Band bottom of a simple cubic array of quantum dots with space group Pm3̄m

A particle in the infinite continuum has H = −∇²/(4π²) + V. The cell is spanned by perpendicular vectors of length 1. With centres in fractional coordinates, V = −2.5 in a ball of radius 0.34 centred at (0, 0, 0); and V = 0 elsewhere. Bound its least energy E₀.

Bounds are rounded outwards (lower ones down, upper ones up), and each term in a sum's upper bound is rounded up. Percentage widths come from the printed numbers.

The balls fill f = (4π/3)×0.34³ ≈ 0.164636 of the cell. So ⟨V⟩ ≈ −0.41159, its variance is σ² ≈ 0.8596, and −2.5 ≤ E₀ ≤ −0.411. Wave vectors are listed in the reciprocal basis, so exp(2πi G·r) is periodic for integers G = (h, j, l), and |G|² = h² + j² + l². The ground state is periodic, and every wave but the constant has kinetic energy t = |G|² ≥ 1. Temple's bound fails, since 1 − 2.5 doesn't exceed ⟨V⟩. Capping all those t at 1 lowers H to 1 + V minus the projector on the constant. So E is a lower bound if 1 + V − E is positive, with harmonic mean at least 1. At E = −1.737 that mean is 1/(0.164636/0.237 + 0.835364/2.737) ≈ 1.0001.

The Fourier coefficients are V(G) = V f F S, where F = 3(sin x − x cos x)/x³ at x = 2π|G| × radius, and S is the mean of exp(−2πi G·r) over the centres. Let w sum |V(G)|² over a set of equivalent G, so that by Parseval the w total σ². Off the constant, H ≥ t − 2.5, so by the Schur complement any E below −1.5 with Σ w/(t − 2.5 − E) ≤ ⟨V⟩ − E is a lower bound. Try E = −1.82, with F and w calculated from unrounded values:

G | count | t | x | F | S | w | w/(t − 0.68) ≤
(1, 0, 0) | 6 | 1 | 2.14 | 0.612 | 1 | 0.38075 | 1.1899
(1, 1, 0) | 12 | 2 | 3.02 | 0.339 | 1 | 0.2341 | 0.1774
(1, 1, 1) | 8 | 3 | 3.70 | 0.154 | 1 | 0.0323 | 0.0140
(2, 0, 0) | 6 | 4 | 4.27 | 0.035 | 1 | 0.00126 | 0.0004
(2, 1, 0) | 24 | 5 | 4.78 | −0.036 | 1 | 0.00525 | 0.0013
(2, 1, 1) | 24 | 6 | 5.23 | −0.073 | 1 | 0.0215 | 0.0041
(2, 2, 0) | 12 | 8 | 6.04 | −0.083 | 1 | 0.0140 | 0.0020
(3, 0, 0) | 6 | 9 | 6.41 | −0.071 | 1 | 0.00513 | 0.0007
(2, 2, 1) | 24 | 9 | 6.41 | −0.071 | 1 | 0.0205 | 0.0025

The remaining 0.145, or 17% of σ², has t ≥ 10 and adds at most 0.0156. The total, 1.4079, is under ⟨V⟩ − E ≥ 1.4084, so E₀ ≥ −1.82, which is worse than −1.737.

In real space, cut out a ball of radius 0.5 around each dot, with a free (Neumann) wall, which can only lower the energy. These don't overlap, and H ≥ 0 between them. At E = −1.391 the radial solution sin(qr)/r has q ≈ 6.6168, no node, and u′/u ≈ −8.280 at r = 0.34. The outer solution, with decay rate 7.410 and no slope at the wall, has the lower value −8.281 there. Joined, they make a positive u with Hu ≥ Eu, so E₀ ≥ −1.391, which is better than −1.737.

Now keep all waves below t = Λ, and write [g] for a function's matrix in them. Schur's bound subtracts ([V²] − [V]²)/(Λ − 2.5 − E) from [V]. Capping the kinetic energy at Λ replaces [V] by [1/(Λ + V − E)]⁻¹ − Λ + E, since a positive g is at least [1/g]⁻¹. Either way, E is a lower bound if t plus that matrix has no eigenvalue below E.

waves | Λ | Ritz (upper) | Schur | capped | width/(⟨V⟩ − E₀) | time
1 | 1 | −0.41 | −2.04 | −1.74 | 149% | 17 ms
19 | 3 | −1.20 | −1.56 | −1.39 | 21% | 23 ms
57 | 6 | −1.291 | −1.353 | −1.339 | 5.4% | 38 ms
147 | 11 | −1.300 | −1.322 | −1.319 | 2.1% | 0.1 s
389 | 21 | −1.3041 | −1.3119 | −1.3113 | 0.81% | 1.0 s
1021 | 40 | −1.3058 | −1.3086 | −1.3085 | 0.30% | 9.8 s

So −1.3085 ≤ E₀ ≤ −1.3058. The table's percentages take ⟨V⟩ − E₀ as 0.89421. From 147 waves on, the width falls about as Λ^−1.5. The Ritz state has kinetic energy 0.75, and 82% of its weight in the balls, which fill 16%.

Second-order perturbation theory has Σw/t ≈ 0.3808 + 0.1171 + 0.0108 + 0.0003 + 0.0011 + 0.0036 + 0.0018 + 0.0006 + 0.0023, plus at most 0.0145. Its energy, in [−0.945, −0.929], is provably too high.

At other strengths:

V scaled by | ⟨V⟩ | capped, one wave | E₀ from 389 waves
−1 | 0.412 | 0.121 | [0.1744, 0.1763]
0.25 | −0.103 | −0.185 | [−0.1458, −0.1453]
1 | −0.412 | −1.737 | [−1.3113, −1.3041]
4 | −1.646 | −9.180 | [−8.397, −8.355]